A spin-5 Bose gas with collision energies 3, 5, 8, 0, 1, 8: bounds for all particle numbers

N bosons of spin f = 5 share one spatial mode, so each has 11 states. With n_F the number of pairs of total spin F = 0, 2, 4, 6, 8, 10,
H = 3 n₀ + 5 n₂ + 8 n₄ + n₈ + 8 n₁₀.
Bound the ground-state energy E_N for every N, and the energy per pair e = lim 2E_N/N².

Bounds are rounded outwards (lower ones down, upper ones up), and the certificate's constant and x_F terms down. Gaps and percentages come from the printed numbers, and pair fractions are rounded to sum to 1.

The energy per pair is linear in the fractions x_F of pairs with each F, and any condensate bounds it from above. In one Zeeman state the x_F are squared Clebsch–Gordan coefficients, and the energies are about 8 for |5⟩, 4.684 for |4⟩, 3.596 for |3⟩, 5.134 for |2⟩, 4.979 for |1⟩ and 4.793 for |0⟩. The lowest has x = (0, 0, 0, 28/85, 24/95, 135/323). Among all superpositions of two Zeeman states, the following have the two lowest interior minima. The state √p |4⟩ + √(1 − p) |−3⟩ has at most (89/19) p² + (5808/1615) (1 − p)² + 3.9104 p(1 − p), which is at most 2.981 at p = 0.376. The state √p |5⟩ + √(1 − p) |0⟩ has at most 8 p² + 4.7926 (1 − p)² + (508/323) p(1 − p), which is at most 3.363 at p = 0.357. Varying all 11 amplitudes gives e ≤ 2.939, with x ≈ (0, 0.1629, 0.0003, 0.3334, 0.2722, 0.2312).

For k = 1, …, 10, the rank-k multipole's square, N + 2 Σ R_k(F) n_F with the 6j symbol R_k(F) = 11{5 5 F; 5 5 k}, isn't negative. So G_k = Σ R_k(F) x_F ≥ −1/(N − 1), which tends to 0. Minimizing over the x_F under such conditions bounds e from below. Start from e ≥ 0 at x₆ = 1, and each time impose the violated one that gains most. Only the closest runners-up are named, and bounds come from the unrounded minima.
1. G₂ = (390 x₀ + 277 x₂ + 60 x₄ − 149 x₆ − 174 x₈ + 225 x₁₀)/390 is −0.382 there. Imposing G₂ ≥ 0 gives e ≥ 0.829, at x₀ = 149/539 and x₆ = 390/539. In its place, G₁ (which was −0.30) would give 0.600, G₅ (which was −0.38) would give 0.472 and G₆ (which was −0.096) would give 0.215.
2. G₁ = (−30 x₀ − 27 x₂ − 20 x₄ − 9 x₆ + 6 x₈ + 25 x₁₀)/30 is −38/77 there. Imposing G₁ ≥ 0 gives e ≥ 2.258, at x₀ = 5/22, x₈ = 25/38 and x₁₀ = 24/209. In its place, G₅ (which was −0.55) would give 1.661, G₉ (which was −0.19) would give 1.384 and G₇ (which was −0.010) would give 0.851.
3. G₉ = (−16796 x₀ + 1938 x₂ + 7752 x₄ + 2109 x₆ + 134 x₈ + x₁₀)/16796 is −0.222 there. Imposing G₉ ≥ 0 gives e ≥ 2.610, at x₀ ≈ 0.075, x₆ ≈ 0.592, x₈ ≈ 0.040 and x₁₀ ≈ 0.293. In its place, G₃ (which was −0.41) would give 2.483.
4. G₅ = (−156 x₀ + 22 x₂ + 40 x₄ − 59 x₆ + 66 x₈ + 9 x₁₀)/156 is −0.265 there. Imposing G₅ ≥ 0 gives e ≥ 2.766, at x₀ ≈ 0.053, x₂ ≈ 0.113, x₆ ≈ 0.296, x₈ ≈ 0.323 and x₁₀ ≈ 0.215.
5. G₃ = (−2730 x₀ − 1232 x₂ + 805 x₄ + 1036 x₆ − 924 x₈ + 900 x₁₀)/2730 is −0.030 there. Imposing G₃ ≥ 0 gives e ≥ 2.816, at x₀ ≈ 0.036, x₂ ≈ 0.126, x₆ ≈ 0.318, x₈ ≈ 0.298 and x₁₀ ≈ 0.222.
All 10 now hold. As Σ x_F = 1,
3 x₀ + 5 x₂ + 8 x₄ + x₈ + 8 x₁₀ ≥ 2.8158 + 5.614 G₂ + 1.519 G₁ + 2.243 G₅ + 1.668 G₃ + 4.2662 x₄,
so for every N, 2.8158 N(N − 1) − 11.044 N ≤ 2E_N ≤ 2.939 N(N − 1). This certificate is rounded. The unrounded one, which isn't printed, proves the stronger 2.816.

Unrounded, the best condensate has, for k ≤ 8, G₁ ≈ 0.00040, G₂ ≈ 0.00028, G₃ ≈ 0.037, G₄ ≈ 0.15, G₅ ≈ 0.025, G₆ ≈ 0.0045, G₇ ≈ 0.25, G₈ ≈ 0.057. With its energy rounded up to 2.939, the excess of 0.1232 over 2.8158 comes from the certificate's terms (multiplier times value in the unrounded state), led by 1.668·0.0372 for G₃ (50%) and 2.243·0.0255 for G₅ (46%).

Any q of the bosons have at least the q-particle ground energy, so that energy per pair also bounds e. It can be taken for the plain H, or after subtracting the best multiples of the G_k.
q | levels | e ≥, plain | e ≥, with G_k | gap | time
2 | 6 | 0.000 | 2.816 | 8.9% | 1 ms
3 | 18 | 0.989 | 2.852 | 6.3% | 0.2 s
4 | 55 | 1.606 | 2.852 | 6.3% | 0.4 s
6 | 338 | 1.838 | 2.884 | 4.0% | 2 s
Gaps are shares of 95/22 − 2.939, the gain over the mean pair energy. So 2.884 ≤ e ≤ 2.939, with the lower bound from the row q = 6, whose own certificate isn't printed. With the energy capped at that upper bound, the linear program proves that the optimal condensate has x₀ ≤ 0.053 and a spin per boson, √(30 G₁), of at most 1.49.

At finite N, the bounds on E_N are:
N | ≥ (same certificate) | ≥ (linear program at this N) | ≤ (diagonalization) | ≤ (condensate)
5 | 0.5 | 5.7 | 18.1 | 29.4
6 | 9.1 | 12.9 | 27.6 | 44.1
8 | 34.6 | 36.3 | 64.5 | 82.3
9 | 51.6 | 52.0 | 85.7 | 105.9
12 | 119.5 | 119.6 | 165.6 | 194.0